Young-diagram inequalities for the SU(4) J₂–J₃ chain

For each n ∈ ℤ, the site aₙ has four states (colours), P swaps two sites, and

H = Σₙ [P(aₙ, aₙ₊₂) − 2 P(aₙ, aₙ₊₃)].

Bound the ground-state energy per site, e, in exact rationals.

Bounds and percentage ranges are rounded outwards (lower ends down, upper ends up). The gap and percentages come from the printed bounds.

Averaged over n, let x = ⟨P(aₙ, aₙ₊₂)⟩ and y = ⟨P(aₙ, aₙ₊₃)⟩, so that e = x − 2y. A block here is two groups of sites, with one coupling inside each and one between them. The sum P(A) of all swaps in a group equals Σ(column − row) over the boxes of its Young diagram, which has at most four rows and is written by row lengths. The swaps across are P(A; B) = P(A ∪ B) − P(A) − P(B), and α⊗β → γ gives the diagrams of A, B and A ∪ B. A block's lowest level is a linear inequality on the means, and a linear program combines these.

Single bonds give x ≥ −1 and y ≤ 1, so e ≥ −1 − 2 = −3. Such blocks of three, four, five or six gain nothing in x and y alone.

Bring in the uncoupled p = ⟨P(aₙ, aₙ₊₄)⟩ and q = ⟨P(aₙ, aₙ₊₆)⟩, which must cancel in the end:
- 2P(a₁, a₅; a₃) − P(a₁, a₅) is least for [11]⊗[1] → [111], at 2(−3 + 1) − (−1) = −3, tied with [2]⊗[1] → [21], so 4x − p ≥ −3.
- 2P(a₁, a₇; a₃) − P(a₁, a₇) is least for [11]⊗[1] → [111], at 2(−3 + 1) − (−1) = −3, tied with [2]⊗[1] → [21], so 2x + 2p − q ≥ −3.
- −2P(a₁, a₇; a₄) + P(a₁, a₇) is least for [11]⊗[1] → [21], at −2(0 + 1) + (−1) = −3, tied with [2]⊗[1] → [3], so −4y + q ≥ −3.
Then e = (1/5)(4x − p) + (1/10)(2x + 2p − q) − (8/5)y + (1/10)(−4y + q) ≥ −3/5 − 3/10 − 8/5 − 3/10 = −14/5 = −2.8. An optimal point is x = −4/5, y = 1, p = −1/5, q = 1.

All two-group blocks of up to six among seven consecutive sites, with 6 unknowns, stay at −14/5. The uncoupled p and q were picked with hindsight, by trying subsets of the means in this program's certificate.

From above, take products of antisymmetrized blocks. A swap is −1 inside one, and between blocks its mean is the chance of equal colours. Periods of 1, 2, 3 and 4 sites were searched.
- Single sites, repeated every three sites: give colour 1 to a₁, colour 2 to a₂ and colour 3 to a₃. Then x = 0 and y = 1, so e ≤ −2.
- Pairs: nothing lower was found.
- Up to four sites: nothing lower was found.

Numerically, weighted clusters of 8 sites certify e ≥ −2.436 (7 s), and a matrix-product state of bond dimension 32 certifies e ≤ −2.249 (3 s). The gap between the rational bounds −14/5 and −2 is 0.800, about 40% of the best upper bound's depth below the infinite-temperature energy of −0.25. By the numerical bounds, the rational lower bound's own error is 45 to 69% of that gap.

The matrix-product state has x = −0.396, y = 0.927, p = −0.003 and q = 0.837 (uncertified). Its excess over −14/5, which includes its own error, is the sum of each inequality's slack times its multiplier:

inequality | slack | multiplier | product
4x − p ≥ −3 | 1.419 | 1/5 | 0.284
2x + 2p − q ≥ −3 | 1.365 | 1/10 | 0.137
y ≤ 1 | 0.073 | 8/5 | 0.117
−4y + q ≥ −3 | 0.129 | 1/10 | 0.013

These products, from the rounded means, add up to 0.551.